Model of an ion on a combination sideband and a blue sideband with a cross-Kerr term: bounds on ⟨a†a⟩

A doublet (σz = ±1, σ₊ = σ₋† = |↑⟩⟨↓|) couples to untruncated oscillators a and b. In units of a's quantum,
H = a†a + 0.75b†b + 0.1σz + 0.25a†a b†b + 0.3(abσ₊ + a†b†σ₋) + 1.5(a†σ₊ + aσ₋).
Enclose ⟨a†a⟩ in the lowest of the states that H connects to |1,0,↓⟩ (one quantum in a, none in b).

Bounds are rounded outwards (lower ones down, upper ones up), and pivots are rounded down. Widths come from the printed numbers.

abσ₊ annihilates |1,0,↓⟩, and a†σ₊ and a†b†σ₋ alternately generate |1,0,↓⟩, |2,0,↑⟩, |3,1,↓⟩, |4,1,↑⟩, |5,2,↓⟩, …. In this chain d(n) = ⟨n|H|n⟩ and β(n) = ⟨n−1|H|n⟩², counting sites from 0.
|2j+1,j,↓⟩: d(2j) = (2j+1) + 0.75j − 0.1 + 0.25j(2j+1) = 0.5j² + 3j + 0.9, β(2j) = 0.09j(2j+1).
|2j+2,j,↑⟩: d(2j+1) = (2j+2) + 0.75j + 0.1 + 0.25j(2j+2) = 0.5j² + 3.25j + 2.1, β(2j+1) = 2.25(2j+2).
Thus d = 0.9, 2.1, 4.4, 5.85, 8.9, 10.6, 14.4, 16.35, … and β = 0, 4.5, 0.27, 9, 0.9, 13.5, 1.89, 18, ….

The lowest state is a trial state for H + εa†a, whose lowest level therefore obeys E(ε) ≤ E(0) + ε⟨a†a⟩. So E(0) is needed from above, and E(±ε) from below. The state ψ = (100, −77, 11, −5) has Σψ² = 16075 and Σdψ² = 9000 + 12450.9 + 532.4 + 146.25 = 22129.55, and the links subtract 2(7700√4.5 + 847√0.27 + 55√9) ≥ 33878.5, so ⟨H⟩ ≤ (22129.55 − 33878.5)/16075 ≤ −0.7308. Its own value of a†a, (10000 + 11858 + 363 + 100)/16075 ≈ 1.39, is no bound.

For ε = 0.05, d(2j) = 0.5j² + 3.1j + 0.95 and d(2j+1) = 0.5j² + 3.35j + 2.2. For any weight q > 0, a link can lower the energy by at most qψ(n)² + (β/q)ψ(n−1)², by a completed square. So H ≥ diag R, with R(n) = d(n) − q(n) − β(n+1)/q(n+1) and q(0) = 0. The weights q(2j) = 1.2(2j+1) and q(2j+1) = 1.5(2j+2) give, for n ≥ 1,
R(2j) = 0.5j² + 3.1j + 0.95 − 1.2(2j+1) − 1.5 = 0.5j² + 0.7j − 1.75,
R(2j+1) = 0.5j² + 3.35j + 2.2 − 1.5(2j+2) − 0.075(j+1) = 0.5j² + 0.275j − 0.875.
Beyond site 3, R(n) ≥ R(4) = 1.65 ≥ x = −0.6621, so there the pivots of H − x, eliminated inwards by p(n) = d(n) − x − β(n+1)/p(n+1), are at least q(n). From q(4) = 6, rounding down:
p(3): 6.7121 − 0.9/6 → 6.5621
p(2): 5.2121 − 9/6.5621 → 3.8405
p(1): 2.8621 − 0.27/3.8405 → 2.7917
p(0): 1.6121 − 4.5/2.7917 → 0.0001
All are positive, so E(0.05) ≥ −0.6621.

For ε = −0.05, d(2j) = 0.5j² + 2.9j + 0.85 and d(2j+1) = 0.5j² + 3.15j + 2. The same q gives R(2j) = 0.5j² + 0.5j − 1.85 and R(2j+1) = 0.5j² + 0.075j − 1.075. Beyond site 3, R(n) ≥ R(5) = 1.075 ≥ x = −0.8008, and from q(4) = 6:
p(3): 6.4508 − 0.9/6 → 6.3008
p(2): 5.0508 − 9/6.3008 → 3.6224
p(1): 2.8008 − 0.27/3.6224 → 2.7262
p(0): 1.6508 − 4.5/2.7262 → 0.0001
So E(−0.05) ≥ −0.8008.

Hence ⟨a†a⟩ ≥ (−0.6621 + 0.7308)/0.05 = 1.374 and ⟨a†a⟩ ≤ (−0.7308 + 0.8008)/0.05 = 1.4. With more digits in the energies, and ⟨a†a⟩ ≈ 1.39 as the scale:
last site kept | ε | lower | upper | width/⟨a†a⟩
1 | ±0.1 | 1.09 | 2.96 | 1.3
1 | ±0.01 | −1.39 | 4.14 | 4.0
1 | ±0.001 | −26.3 | 29.0 | 40
3 | ±0.1 | 1.378 | 1.397 | 0.014
3 | ±0.01 | 1.364 | 1.411 | 0.034
3 | ±0.001 | 1.16 | 1.62 | 0.33
7 | ±0.1 | 1.380 | 1.395 | 0.011
7 | ±0.01 | 1.3865 | 1.3879 | 0.0010
7 | ±0.001 | 1.38713 | 1.38728 | 1.1e-4

The curvature −E″(0) ≈ 0.14 adds about 0.14|ε| to the width at small ε, while errors in the energies are divided by |ε|. From the row with last site 7 and ε = ±0.001, 1.38713 ≤ ⟨a†a⟩ ≤ 1.38728.